# Aronszajn's intermediate Hamiltonians, which keep a few squares of a positive perturbation: one C–O σ bond and two lone pairs of methoxyamine with its H4–C–O–N dihedral at 60°

Methoxyamine (CH₅NO, SMILES CON), turned about its C–O bond so that the dihedral H4–C–O–N is 60° (from 180°). Bond lengths in Å: C–O 1.41. We keep 6 electrons in 4 localized RHF/6-31G orbitals, and freeze the other 20. Filled in the mean field: 1 = σ(C–O), 2 = sp(O), 3 = p(O). Empty: 4 = σ*(C–O). The exchange integrals (pq|pq) listed below are rounded up, to keep the repulsion positive.

H = Σ h_pq E_pq + ½ Σ (pq|rs) (E_pq E_rs − δ_qr E_ps), where E_pq = a†_p↑ a_q↑ + a†_p↓ a_q↓. It is defined by these rounded integrals, in units of 10 millihartree, with h_pq = h_qp and (pq|rs) = (qp|rs) = (rs|pq). Any others are zero.
h11 = −416, h22 = −419, h33 = −388, h44 = −271, h12 = −35, h14 = 76, h24 = 2
(11|11) = 82, (11|22) = 58, (11|33) = 65, (11|44) = 69, (22|22) = 91, (22|33) = 73, (22|44) = 51, (33|33) = 78, (33|44) = 54, (44|44) = 65
(12|12) = 3, (13|13) = 7, (14|14) = 18, (23|23) = 11, (24|24) = 4, (34|34) = 3
(11|12) = 3, (11|14) = −11, (11|24) = −5, (22|12) = 1, (22|14) = −17, (22|24) = 4, (33|12) = 3, (33|14) = −18, (44|12) = 2, (44|14) = −3, (44|24) = −4
(12|14) = −2, (12|24) = −2, (13|23) = 5, (13|34) = −3, (14|24) = −1, (23|34) = −2

Proved bounds are rounded outwards, and the gaps between them come from the printed numbers. Means, estimates and other approximate numbers below are rounded one at a time, so a list of them can miss its exact total in the last digit, and one that shows as zero may just be small.

Let E be the lowest energy of 6 electrons in a singlet. The plan is to write H = B + V, where B's spectrum is known and V is positive, and then to keep just enough of V. We use the whole space to decide what to keep. But the proof needs V's action on only a few states, so it also works when there are infinitely many, provided that B has only finitely many levels, and no continuum, below E. Write n1 = E_11, T12 = E_12 + E_21 and so on.

## A trial state

H is small enough to diagonalize numerically, so we use the ground state and its energy to choose a short trial state, allowing up to nine configurations and 30 determinants in all. For an upper bound, mix these configurations, where |↑↓22⟩ means a†_1↑ a†_2↓ a†_3↑ a†_3↓ a†_4↑ a†_4↓ acting on the vacuum, and so on:
φ1 = |2220⟩
φ2 = |0222⟩
φ3 = |↑↓22⟩ − |↓↑22⟩
φ4 = |2022⟩
φ5 = |2202⟩
The determinant |2220⟩ has the energy −2·416 − 2·419 − 2·388 + 82 + 91 + 78 + 4·58 + 4·65 + 4·73 − 2·3 − 2·7 − 2·11 = −1453. By the Slater–Condon rules, the lower triangle of ⟨φi|H + 1453|φj⟩ is
φ1: 0
φ2: 18, 207
φ3: 2, −56, 380
φ4: 4, 3, −52, 224
φ5: 3, 7, −10, 11, 141
Take ψ = 100 φ1 − 9 φ2 − 2 φ3 − 2 φ4 − 2 φ5. Then ⟨ψ|H + 1453|ψ⟩ = −18317 and ⟨ψ|ψ⟩ = 10097, so E ≤ −1453 − 18317/10097 ≤ −1454.81.

## Choosing the solvable part

Taking V to be the whole repulsion would leave a lowest energy of about −2513, which is far too low. So put only the repulsion of the density's fluctuation into V. That is ½ Σ (pq|rs) δE_pq δE_rs, with each δE measured from its mean in φ1, and an exact Cholesky factorization shows that it is a sum of squares. What it leaves of H is
−1286 − 61 n1 − 29.5 n2 − 5.5 n3 + 32 n4 − 25 T12 − 6.5 T14 + 2 T24
Squaring a_p ± a_q and its adjoint bounds each ±T_pq by n_p + n_q, by 4 − n_p − n_q, and so by 2. Use the first if φ1 has fewer than two electrons in p and q, the second if it has more, and otherwise 2. Putting those squares into V too leaves
B = −1403 − 36 n1 − 4.5 n2 − 5.5 n3 + 32 n4

From here on, measure energies from −1453, so that the upper bound from ψ is −1.81. With the occupations written in a row, the lowest of B's 10 singlet levels are
−42 for 2220, −5.5 for 2121, −4.5 for 2211, 26 for 1221, 31 for 2022, 32 for 2112
Each square that we keep will have rank one, so adding it to B can lift only one level past a given energy. So a tight bound needs a square for each level of B below E. If no level lies between E and the energy of ψ, that is three squares.

## Keeping one square

Since V = H − B is positive, the Cauchy–Schwarz inequality gives V ≥ V|ψ⟩⟨ψ|V/⟨ψ|V|ψ⟩. More generally, for several states u,
V ≥ Σ V|u_j⟩ (S⁻¹)_jk ⟨u_k|V, with S_jk = ⟨u_j|V|u_k⟩,
because the difference is (1 − R)† V (1 − R), for R = Σ |u_j⟩ (S⁻¹)_jk ⟨u_k|V. Call B plus the right-hand side H′. It acts on each u just as H does, so it is best to start with a good trial state.
For the normalized ψ, V has a mean of about 39.0, and Vψ has a length of about 41.0, with 95% of its weight on 2220 and 4.5% on 0222, leaving out any smaller parts.

The lowest levels of H′ are now about −5.53, −4.50 and −1.83. In its lowest state, the part of V that has been left out has a mean of about 93.40.

## The second square

Let w be the lowest state of H′, normalized, and V′ the part of V that is left out. Adding a state χ to the u raises the energy of w by ⟨χ|V′|w⟩²/⟨χ|V′|χ⟩, but the lowest level can't rise past the present second one. For each new square, we evaluate that formula for every configuration of up to six determinants that the u don't already span. The leading candidates are those in the top three, either by that formula or by their weight in w. Here are the leading candidates out of 10 configurations, with computed values.

|2220⟩: weight 0.010 in w, raises its energy by 0.17, new lowest level −5.47
|2↑2↓⟩ − |2↓2↑⟩: weight 0.990 in w, raises its energy by 93.40, new lowest level −4.50
|↑22↓⟩ − |↓22↑⟩: weight 0.000 in w, raises its energy by 7.20, new lowest level −4.50
|↑↓22⟩ − |↓↑22⟩: weight 0.000 in w, raises its energy by 1.97, new lowest level −4.94
|0222⟩: weight 0.000 in w, raises its energy by 0.06, new lowest level −5.51

Take χ1 = |2↑2↓⟩ − |2↓2↑⟩. For the normalized χ1, V has a mean of about 94.5, and Vχ1 has a length of about 100.0, with 89% of its weight on 2121, 6.8% on 1221 and 2.6% on 1122, leaving out any smaller parts.

The lowest levels of H′ are now about −4.50, −1.88 and 22.73. In its lowest state, the part of V that has been left out has a mean of about 60.50.

## The third square

|2220⟩: weight 0.000 in w, raises its energy by 0.00, new lowest level −4.50
|22↑↓⟩ − |22↓↑⟩: weight 1.000 in w, raises its energy by 60.50, new lowest level −1.88
|2202⟩: weight 0.000 in w, raises its energy by 0.00, new lowest level −4.50
|2↑↓2⟩ − |2↓↑2⟩: weight 0.000 in w, raises its energy by 0.03, new lowest level −4.49
|↑2↓2⟩ − |↓2↑2⟩: weight 0.000 in w, raises its energy by 3.16, new lowest level −3.38

Take χ2 = |22↑↓⟩ − |22↓↑⟩. For the normalized χ2, V has a mean of about 60.5, and Vχ2 has a length of about 63.2, with 92% of its weight on 2211 and 8.1% on 1212, leaving out any smaller parts.

The lowest levels of H′ are now about −1.88, 22.73 and 30.57. In its lowest state, the part of V that has been left out has a mean of about 0.18.
The lowest level is now within about 12% of the upper bound, which is our rule for stopping.

## Proving the bound

Completing squares in two different orders shows that the number of levels of H′ below L is the number of levels of B below L, less the number of negative eigenvalues of the Weinstein–Aronszajn matrix
W_jk = S_jk + ⟨u_j|V (B − L)⁻¹ V|u_k⟩.
Take L = −1.88, which has three levels of B below it. With the states as written, and not normalized, the lower triangle of W is about
ψ: −522
χ1: −1521, −4680
χ2: 0, 0, −2663
Gaussian elimination in exact arithmetic, on the unrounded matrix, gives pivots of about −522, −247 and −2663, of which three are negative. So H′ has no level below L, and E ≥ −1453 − 1.88 = −1454.88.

## Result

So −1454.88 ≤ E ≤ −1454.81 is proved for this Hamiltonian. The window is 0.07 wide (about 0.70 millihartree), against the 1.81 by which the upper bound lies below the mean-field determinant. Diagonalizing in floating point gives E ≈ −1454.83, which isn't part of the proof.

# The same method for 5 electrons in 4 orbitals of the nitrate radical with its O1–N, N–O3 and N–O4 bonds stretched to 1.70 Å

The nitrate radical (NO₃, SMILES O=[N+]([O-])[O], with its heavy atoms numbered from the left), with its O1–N, N–O3 and N–O4 bonds stretched from 1.22 to 1.70 Å. We keep 5 electrons in 4 localized ROHF/6-31G* orbitals of the doublet, and freeze the other 26. Filled in the mean field: 1 = σ(O3–N–O4), 2 = σ(O1–N). Half filled: 3 = p(O1). Empty: 4 = σ*(O1–N). The exchange integrals (pq|pq) listed below are rounded up, to keep the repulsion positive.

H = Σ h_pq E_pq + ½ Σ (pq|rs) (E_pq E_rs − δ_qr E_ps), where E_pq = a†_p↑ a_q↑ + a†_p↓ a_q↓. It is defined by these rounded integrals, in units of 10 millihartree, with h_pq = h_qp and (pq|rs) = (qp|rs) = (rs|pq). Any others are zero.
h11 = −239, h22 = −273, h33 = −234, h44 = −233, h13 = 5, h24 = 6
(11|11) = 58, (11|22) = 43, (11|33) = 27, (11|44) = 46, (22|22) = 61, (22|33) = 54, (22|44) = 59, (33|33) = 83, (33|44) = 54, (44|44) = 62
(12|12) = 2, (13|13) = 1, (14|14) = 2, (23|23) = 3, (24|24) = 21, (34|34) = 3
(11|13) = 3, (11|24) = −14, (22|13) = −2, (22|24) = 2, (33|13) = −5, (33|24) = 20, (44|13) = −1, (44|24) = 1
(12|14) = −1, (12|34) = −1, (13|24) = −3, (23|34) = 2

Let E be the lowest energy of 5 electrons in a doublet.

## A trial state

H is small enough to diagonalize numerically, so we use the ground state and its energy to choose a short trial state, allowing up to nine configurations and 30 determinants in all. For an upper bound, mix these configurations, where |22↑0⟩ means a†_1↑ a†_1↓ a†_2↑ a†_2↓ a†_3↑ acting on the vacuum, and so on:
φ1 = |22↑0⟩
φ2 = |20↑2⟩
φ3 = |2↑↑↓⟩ − 2|2↑↓↑⟩ + |2↓↑↑⟩
φ4 = |↑↑2↓⟩ − |↑↓2↑⟩
φ5 = |02↑2⟩
The determinant |22↑0⟩ has the energy −2·239 − 2·273 − 234 + 58 + 61 + 4·43 + 2·27 + 2·54 − 2·2 − 1 − 3 = −813. By the Slater–Condon rules, the lower triangle of ⟨φi|H + 813|φj⟩ is
φ1: 0
φ2: 21, 93
φ3: −6, 6, 174
φ4: 6, 5, 0, 226
φ5: 2, 2, 0, −1, 94
Take ψ = 50 φ1 − 11 φ2 + 2 φ3 − φ4 − φ5. Then ⟨ψ|H + 813|ψ⟩ = −12943 and ⟨ψ|ψ⟩ = 2648, so E ≤ −813 − 12943/2648 ≤ −817.88.

## Choosing the solvable part

Taking V to be the whole repulsion would leave a lowest energy of about −1264, which is far too low. So put only the repulsion of the density's fluctuation into V. That is ½ Σ (pq|rs) δE_pq δE_rs, with each δE measured from its mean in φ1, and an exact Cholesky factorization shows that it is a sum of squares. What it leaves of H is
−613.5 − 41.5 n1 − 54.5 n2 − 34 n3 − 13 n4 + 3 T13
Squaring a_p ± a_q and its adjoint bounds each ±T_pq by n_p + n_q, by 4 − n_p − n_q, and so by 2. Use the first if φ1 has fewer than two electrons in p and q, the second if it has more, and otherwise 2. Putting those squares into V too leaves
B = −625.5 − 38.5 n1 − 54.5 n2 − 31 n3 − 13 n4

From here on, measure energies from −813, so that the upper bound from ψ is −4.88. With the occupations written in a row, the lowest of B's 20 doublet levels are
−29.5 for 2210, −22 for 1220, −11.5 for 2201, −6 for 2120, −4 for 1211 (two states), 3.5 for 0221, 12 for 2111 (two states)
Each square that we keep will have rank one, so adding it to B can lift only one level past a given energy. So a tight bound needs a square for each level of B below E. If no level lies between E and the energy of ψ, that is four squares.

## Keeping one square

For the normalized ψ, V has a mean of about 20.4, and Vψ has a length of about 26.7, with 79% of its weight on 2210 and 20% on 2012, leaving out any smaller parts.

The lowest levels of H′ are now about −22.00, −11.50 and −6.00. In its lowest state, the part of V that has been left out has a mean of about 73.01.

## The second square

Here are the leading candidates out of 20 configurations, with computed values.

|22↑0⟩: weight 0.000 in w, raises its energy by 0.85, new lowest level −21.46
|20↑2⟩: weight 0.000 in w, raises its energy by 0.00, new lowest level −22.00
|↑220⟩: weight 1.000 in w, raises its energy by 73.01, new lowest level −11.50
|↑↓2↑⟩ − |↓↑2↑⟩: weight 0.000 in w, raises its energy by 8.91, new lowest level −18.92
2|↑↑2↓⟩ − |↑↓2↑⟩ − |↓↑2↑⟩: weight 0.000 in w, raises its energy by 18.32, new lowest level −16.96

Take χ1 = |↑220⟩. For the normalized χ1, V has a mean of about 73.0, and Vχ1 has a length of about 88.9, with 67% of its weight on 1220, 27% on 1121 and 5.6% on 1022, leaving out any smaller parts.

The lowest levels of H′ are now about −11.50, −6.00 and −4.93. In its lowest state, the part of V that has been left out has a mean of about 41.50.

## The third square

|22↑0⟩: weight 0.000 in w, raises its energy by 0.00, new lowest level −11.50
|220↑⟩: weight 1.000 in w, raises its energy by 41.50, new lowest level −6.02
|2↑20⟩: weight 0.000 in w, raises its energy by 0.11, new lowest level −11.49
|2↑02⟩: weight 0.000 in w, raises its energy by 6.89, new lowest level −8.60
|↑2↓↑⟩ − |↓2↑↑⟩: weight 0.000 in w, raises its energy by 0.48, new lowest level −11.42

Take χ2 = |220↑⟩. For the normalized χ2, V has a mean of about 41.5, and Vχ2 has a length of about 45.8, with 82% of its weight on 2201 and 15% on 2102, leaving out any smaller parts.

The lowest levels of H′ are now about −6.02, −4.93 and −4.10. In its lowest state, the part of V that has been left out has a mean of about 35.74.

## The fourth square

|2↑20⟩: weight 0.996 in w, raises its energy by 35.73, new lowest level −4.93
|2↑02⟩: weight 0.000 in w, raises its energy by 0.35, new lowest level −5.86
|202↑⟩: weight 0.000 in w, raises its energy by 7.26, new lowest level −4.93
|↑2↓↑⟩ − |↓2↑↑⟩: weight 0.000 in w, raises its energy by 0.03, new lowest level −6.01

Take χ3 = |2↑20⟩. For the normalized χ3, V has a mean of about 36.0, and Vχ3 has a length of about 40.1, with 81% of its weight on 2120 and 18% on 2021, leaving out any smaller parts.

The lowest levels of H′ are now about −4.93, −4.10 and −4.00. In its lowest state, the part of V that has been left out has a mean of about 0.06.
The lowest level is now within about 12% of the upper bound, which is our rule for stopping.

## Proving the bound

Take L = −4.94, which has four levels of B below it. With the states as written, and not normalized, the lower triangle of W is about
ψ: −33.0
χ1: 42.2, −145
χ2: 0, 0, −196
χ3: 0, 0, 78.3, −1178
Gaussian elimination in exact arithmetic, on the unrounded matrix, gives pivots of about −33, −91, −196 and −1146, of which four are negative. So H′ has no level below L, and E ≥ −813 − 4.94 = −817.94.

## Result

So −817.94 ≤ E ≤ −817.88 is proved for this Hamiltonian. The window is 0.06 wide (about 0.60 millihartree), against the 4.88 by which the upper bound lies below the mean-field determinant. Diagonalizing in floating point gives E ≈ −817.91, which isn't part of the proof.

# The same method for 5 electrons in 4 orbitals of the radical C[CH]N

The radical C₂H₆N (SMILES C[CH]N, with its heavy atoms numbered from the left). Bond lengths in Å: N–H9 1.01. We keep 5 electrons in 4 localized ROHF/6-31G orbitals of the doublet, and freeze the other 20. Filled in the mean field: 1 = σ(N–H9), 2 = sp(N). Half filled: 3 = p(C2). Empty: 4 = σ*(N–H9). The exchange integrals (pq|pq) listed below are rounded up, to keep the repulsion positive.

H = Σ h_pq E_pq + ½ Σ (pq|rs) (E_pq E_rs − δ_qr E_ps), where E_pq = a†_p↑ a_q↑ + a†_p↓ a_q↓. It is defined by these rounded integrals, in units of 10 millihartree, with h_pq = h_qp and (pq|rs) = (qp|rs) = (rs|pq). Any others are zero.
h11 = −284, h22 = −243, h33 = −155, h44 = −179, h12 = −13, h13 = 2, h14 = −32, h23 = −19, h24 = −3, h34 = −2
(11|11) = 75, (11|22) = 51, (11|33) = 30, (11|44) = 68, (22|22) = 64, (22|33) = 36, (22|44) = 48, (33|33) = 52, (33|44) = 29, (44|44) = 67
(12|12) = 4, (13|13) = 1, (14|14) = 18, (23|23) = 7, (24|24) = 3, (34|34) = 1
(11|12) = 2, (11|13) = −2, (11|14) = 5, (11|23) = 8, (11|24) = 2, (11|34) = 1, (22|12) = 3, (22|13) = 1, (22|14) = 13, (22|23) = 10, (22|24) = 1, (33|12) = −1, (33|13) = 1, (33|14) = 4, (33|23) = −6, (33|34) = −1, (44|12) = 1, (44|13) = −2, (44|14) = 1, (44|23) = 7, (44|24) = 2, (44|34) = 1
(12|13) = 1, (12|14) = 1, (12|23) = 2, (12|24) = 2, (12|34) = 1, (13|14) = 1, (13|24) = 1, (14|23) = 3, (14|34) = −1, (23|24) = 1, (23|34) = 1, (24|34) = 1

Let E be the lowest energy of 5 electrons in a doublet.

## A trial state

H is small enough to diagonalize numerically, so we use the ground state and its energy to choose a short trial state, allowing up to nine configurations and 30 determinants in all. For an upper bound, mix these configurations, where |22↑0⟩ means a†_1↑ a†_1↓ a†_2↑ a†_2↓ a†_3↑ acting on the vacuum, and so on:
φ1 = |22↑0⟩
φ2 = |02↑2⟩
φ3 = |↑↑2↓⟩ + |↑↓2↑⟩ − 2|↓↑2↑⟩
φ4 = |220↑⟩
φ5 = |20↑2⟩
φ6 = |2↑↑↓⟩ − 2|2↑↓↑⟩ + |2↓↑↑⟩
φ7 = |↑2↑↓⟩ − |↓2↑↑⟩
φ8 = |↑220⟩
φ9 = |↑↑↓2⟩ − 2|↑↓↑2⟩ + |↓↑↑2⟩
The determinant |22↑0⟩ has the energy −2·284 − 2·243 − 155 + 75 + 64 + 4·51 + 2·30 + 2·36 − 2·4 − 1 − 7 = −750. By the Slater–Condon rules, the lower triangle of ⟨φi|H + 750|φj⟩ is
φ1: 0
φ2: 18, 190
φ3: 9, 6, 852
φ4: −2, −1, 0, 63
φ5: 3, 4, −3, −1, 163
φ6: −3, 0, −9, −39, 3, 414
φ7: −2, 6, 3, 0, 4, 0, 220
φ8: −1, 1, 3, 0, 0, −3, −2, 73
φ9: 0, 27, −3, −9, 30, −27, 3, −3, 999
Take ψ = 200 φ1 − 19 φ2 − 2 φ3 + 7 φ4 − 3 φ5 + 2 φ6 + 2 φ7 + 3 φ8 + φ9. Then ⟨ψ|H + 750|ψ⟩ = −79700 and ⟨ψ|ψ⟩ = 40490, so E ≤ −750 − 79700/40490 ≤ −751.96.

## Choosing the solvable part

Taking V to be the whole repulsion would leave a lowest energy of about −1250, which is far too low. So put only the repulsion of the density's fluctuation into V. That is ½ Σ (pq|rs) δE_pq δE_rs, with each δE measured from its mean in φ1, and an exact Cholesky factorization shows that it is a sum of squares. What it leaves of H is
−640 − 51 n1 − 16 n2 − 1.5 n3 + 37.5 n4 − 6.5 T12 + T13 + 4 T14 + 8 T23 + 0.5 T24 − 2 T34
Squaring a_p ± a_q and its adjoint bounds each ±T_pq by n_p + n_q, by 4 − n_p − n_q, and so by 2. Use the first if φ1 has fewer than two electrons in p and q, the second if it has more, and otherwise 2. Putting those squares into V too leaves
B = −711 − 43.5 n1 − 1.5 n2 + 5.5 n3 + 35.5 n4

From here on, measure energies from −750, so that the upper bound from ψ is −1.96. With the occupations written in a row, the lowest of B's 20 doublet levels are
−45.5 for 2210, −38.5 for 2120, −15.5 for 2201, −8.5 for 2111 (two states), −1.5 for 2021, 3.5 for 1220, 21.5 for 2102
Each square that we keep will have rank one, so adding it to B can lift only one level past a given energy. So a tight bound needs a square for each level of B below E. If no level lies between E and the energy of ψ, that is five squares.

## Keeping one square

For the normalized ψ, V has a mean of about 42.0, and Vψ has a length of about 44.6, with 94% of its weight on 2210 and 5.7% on 0212, leaving out any smaller parts.

The lowest levels of H′ are now about −38.50, −15.51 and −8.53. In its lowest state, the part of V that has been left out has a mean of about 75.50.

## The second square

Here are the leading candidates out of 20 configurations, with computed values.

|22↑0⟩: weight 0.000 in w, raises its energy by 0.03, new lowest level −38.49
|220↑⟩: weight 0.000 in w, raises its energy by 0.01, new lowest level −38.50
|2↑20⟩: weight 1.000 in w, raises its energy by 75.50, new lowest level −15.52
|↑220⟩: weight 0.000 in w, raises its energy by 1.44, new lowest level −37.97
|0↑22⟩: weight 0.000 in w, raises its energy by 2.93, new lowest level −36.83

Take χ1 = |2↑20⟩. For the normalized χ1, V has a mean of about 75.5, and Vχ1 has a length of about 79.1, with 91% of its weight on 2120, 5.2% on 0122, 1.7% on 1121 and 1.6% on 1220, leaving out any smaller parts.

The lowest levels of H′ are now about −15.52, −8.64 and −8.53. In its lowest state, the part of V that has been left out has a mean of about 78.40.

## The third square

|22↑0⟩: weight 0.001 in w, raises its energy by 6.65, new lowest level −12.60
|220↑⟩: weight 0.999 in w, raises its energy by 78.40, new lowest level −8.98
|2↑↓↑⟩ − |2↓↑↑⟩: weight 0.000 in w, raises its energy by 3.72, new lowest level −15.24
|↑220⟩: weight 0.000 in w, raises its energy by 0.00, new lowest level −15.52

Take χ2 = |220↑⟩. For the normalized χ2, V has a mean of about 78.5, and Vχ2 has a length of about 81.0, with 94% of its weight on 2201 and 4.8% on 2111, leaving out any smaller parts.

The lowest levels of H′ are now about −8.98, −8.56 and −2.25. In its lowest state, the part of V that has been left out has a mean of about 71.36.

## The fourth square

|22↑0⟩: weight 0.001 in w, raises its energy by 3.20, new lowest level −8.62
|2↑↓↑⟩ − |2↓↑↑⟩: weight 0.897 in w, raises its energy by 68.64, new lowest level −8.59
2|2↑↑↓⟩ − |2↑↓↑⟩ − |2↓↑↑⟩: weight 0.037 in w, raises its energy by 1.93, new lowest level −8.97

Take χ3 = |2↑↓↑⟩ − |2↓↑↑⟩. For the normalized χ3, V has a mean of about 81.5, and Vχ3 has a length of about 84.9, with 92% of its weight on 2111 and 4.3% on 2201, leaving out any smaller parts.

The lowest levels of H′ are now about −8.59, −2.31 and −1.52. In its lowest state, the part of V that has been left out has a mean of about 70.58.

## The fifth square

|22↑0⟩: weight 0.003 in w, raises its energy by 1.02, new lowest level −8.07
2|2↑↑↓⟩ − |2↑↓↑⟩ − |2↓↑↑⟩: weight 0.991 in w, raises its energy by 70.54, new lowest level −2.32
|↑220⟩: weight 0.000 in w, raises its energy by 0.02, new lowest level −8.58
|↑↓↑2⟩ − |↓↑↑2⟩: weight 0.000 in w, raises its energy by 1.33, new lowest level −8.00

Take χ4 = 2|2↑↑↓⟩ − |2↑↓↑⟩ − |2↓↑↑⟩. For the normalized χ4, V has a mean of about 71.5, and Vχ4 has a length of about 73.1, with 96% of its weight on 2111 and 2.7% on 1112, leaving out any smaller parts.

The lowest levels of H′ are now about −2.32, −1.54 and 1.83. In its lowest state, the part of V that has been left out has a mean of about 32.57.

## The sixth square

|22↑0⟩: weight 0.702 in w, raises its energy by 0.02, new lowest level −2.31
|202↑⟩: weight 0.286 in w, raises its energy by 32.32, new lowest level −2.09
|↑↓2↑⟩ − |↓↑2↑⟩: weight 0.000 in w, raises its energy by 0.91, new lowest level −2.18
|↑022⟩: weight 0.000 in w, raises its energy by 0.62, new lowest level −2.20
|02↑2⟩: weight 0.006 in w, raises its energy by 0.00, new lowest level −2.32

Take χ5 = |202↑⟩. For the normalized χ5, V has a mean of about 114.5, and Vχ5 has a length of about 117.7, with 95% of its weight on 2021, 2.3% on 1022 and 2.1% on 1121, leaving out any smaller parts.

The lowest levels of H′ are now about −2.09, 1.83 and 21.43. In its lowest state, the part of V that has been left out has a mean of about 0.41.
The lowest level is now within about 12% of the upper bound, which is our rule for stopping.

## Proving the bound

Take L = −2.1, which has five levels of B below it. With the states as written, and not normalized, the lower triangle of W is about
ψ: 7168
χ1: 108, −58.2
χ2: −711, −13.2, −348
χ3: 1437, −35.6, −522, −1870
χ4: 2118, 68.7, 71.4, −164, −4329
χ5: −14089, −193, 1316, −1273, 547, 21969
Gaussian elimination in exact arithmetic, on the unrounded matrix, gives pivots of about 7168, −60, −419, −1764, −4310 and −766, of which five are negative. So H′ has no level below L, and E ≥ −750 − 2.1 = −752.1.

## Result

So −752.10 ≤ E ≤ −751.96 is proved for this Hamiltonian. The window is 0.14 wide (about 1.4 millihartree), against the 1.96 by which the upper bound lies below the mean-field determinant. Diagonalizing in floating point gives E ≈ −752.01, which isn't part of the proof.